Is ClMgI linear or bent?

Let ρ be the departure of the Cl–Mg–I angle of ClMgI from 180°, in radians, and model the bend as motion in a whole plane with radius ρ. In cm⁻¹,

H = −0.613∇² + V, V = 3587ρ² + 273ρ⁴.

V was fitted to MP2/def2-TZVPP energies along a relaxed scan to ρ = 0.8 (rms error 0.5 cm⁻¹), and K = 0.613 comes from the mass-weighted length of that path's inner part; the rounded numbers define H. Its levels E(n, ℓ) have n radial nodes and angular momentum ℓ. Bound γ = 1 − 4[E(0,1) − E(0,0)]/[E(1,0) − E(0,0)], which is −1 for a harmonic linear molecule and +1 for a rigidly bent one. All claims are about this model, not about experiment.

Bounds, including derived ones, are rounded outwards (lower ones down, upper ones up). Slacks come from the printed numbers.

V is lowest at 180°, with harmonic quantum 2√(0.613·3587) = 93.78. Put t = ρ². The uncertainty relation in sector ℓ is ⟨−∇²⟩⟨t⟩ ≥ (ℓ + 1)², so a line under V(t) gives a bound. V exceeds its tangent at t = b by 273(t − b)². For ℓ = 0, b = 0.01 gives −0.0273 + 2√(0.613·3592.46), so E(0,0) ≥ 93.827. For ℓ = 1, b = 0.03 gives −0.2457 + 4√(0.613·3603.38), so E(0,1) ≥ 187.748. For ℓ = 2, b = 0.04 gives −0.437 + 6√(0.613·3608.84), so E(0,2) ≥ 281.76.

From above, the radial function ρ^p exp(−kt) has ⟨tʲ⟩ = (p + 1)…(p + j)/(2k)ʲ and kinetic energy 2Kk(1 + ℓ²/p), or 2Kk at ℓ = 0. For ℓ = 0, p = 0 and k = 38.3 give kinetic energy 46.95580 and ⟨V⟩ = 46.82768 + 0.09305, so E(0,0) ≤ 93.8766. For ℓ = 1, p = 1 and k = 38.4 give kinetic energy 94.15680 and ⟨V⟩ = 93.41146 + 0.27771, so E(0,1) ≤ 187.8460. For ℓ = 2, p = 2 and k = 38.4 give kinetic energy 141.23520 and ⟨V⟩ = 140.11719 + 0.55542, so E(0,2) ≤ 281.9079.

Barta's bound, the least local energy Hψ/ψ of a nodeless radial function, can follow the shape of V. The function exp(−39.0988t)(1 + 1.85t)^0.44 has local energy

(93.8743 + 347.76t + 292.633t² + 457.667t³ + 934.342t⁴)/(1 + 1.85t)²,

which dips to 93.87433 at t = 0 and 93.87438 at t = 0.029. The table gives its minimum, checked by Sturm's theorem, and each bound's slack, which is its distance to the opposite bound in the last row of the final table, relative to the zero-point energy 93.88.

ℓ | Barta's function | bound | slack | slack of the tangent | slack from above
0 | exp(−39.0988t)(1 + 1.85t)^0.44 | 93.8743 | 0.0023% | 0.053% | 0.00012%
1 | ρ exp(−39.682t)(1 + 1.06t)^1.3 | 187.8412 | 0.0049% | 0.10% | 0.00021%
2 | ρ² exp(−40.499t)(1 + 0.68t)^3.2 | 281.9027 | 0.0053% | 0.16% | 0.00024%

E(1,0) has a node, so Barta's bound does not reach it. Write V = −0.886977 + 3618.122ρ² + 273(ρ² − 0.057)², and replace the square of R = ρ² − 0.057 by RPR ≤ R², where P projects on N states of the oscillator in front, as Bazley and Fox do. That lowers every level and leaves a finite matrix. With Ritz values from above, in N + 1 states:

N | E(0,0) | E(0,1) | E(0,2) | E(1,0) | γ | time
1 | [93.830, 93.877] | [187.753, 187.846] | [281.76, 281.91] | [281.72, 282.01] | [−1.0021, −0.9954] | 10 ms
2 | [93.876489, 93.876490] | [187.84580, 187.84581] | [281.90767, 281.90768] | [281.81, 282.01] | [−1.0001, −0.9979] | 10 ms
3 | [93.876489, 93.876490] | [187.84580, 187.84581] | [281.90767, 281.90768] | [282.00035, 282.00037] | [−0.998031, −0.998030] | 10 ms

So in this model ClMgI is close to the linear limit. E(1,0) − E(0,2), which is zero for an oscillator, lies in [0.092670, 0.092700]; first order in 273ρ⁴ gives 2·273·0.613/3587 = 0.0933.

Gaps and ratios use the printed bounds unless stated. Intermediate decimals and uncertified values are each rounded from full precision. The verdict uses the row N = 3.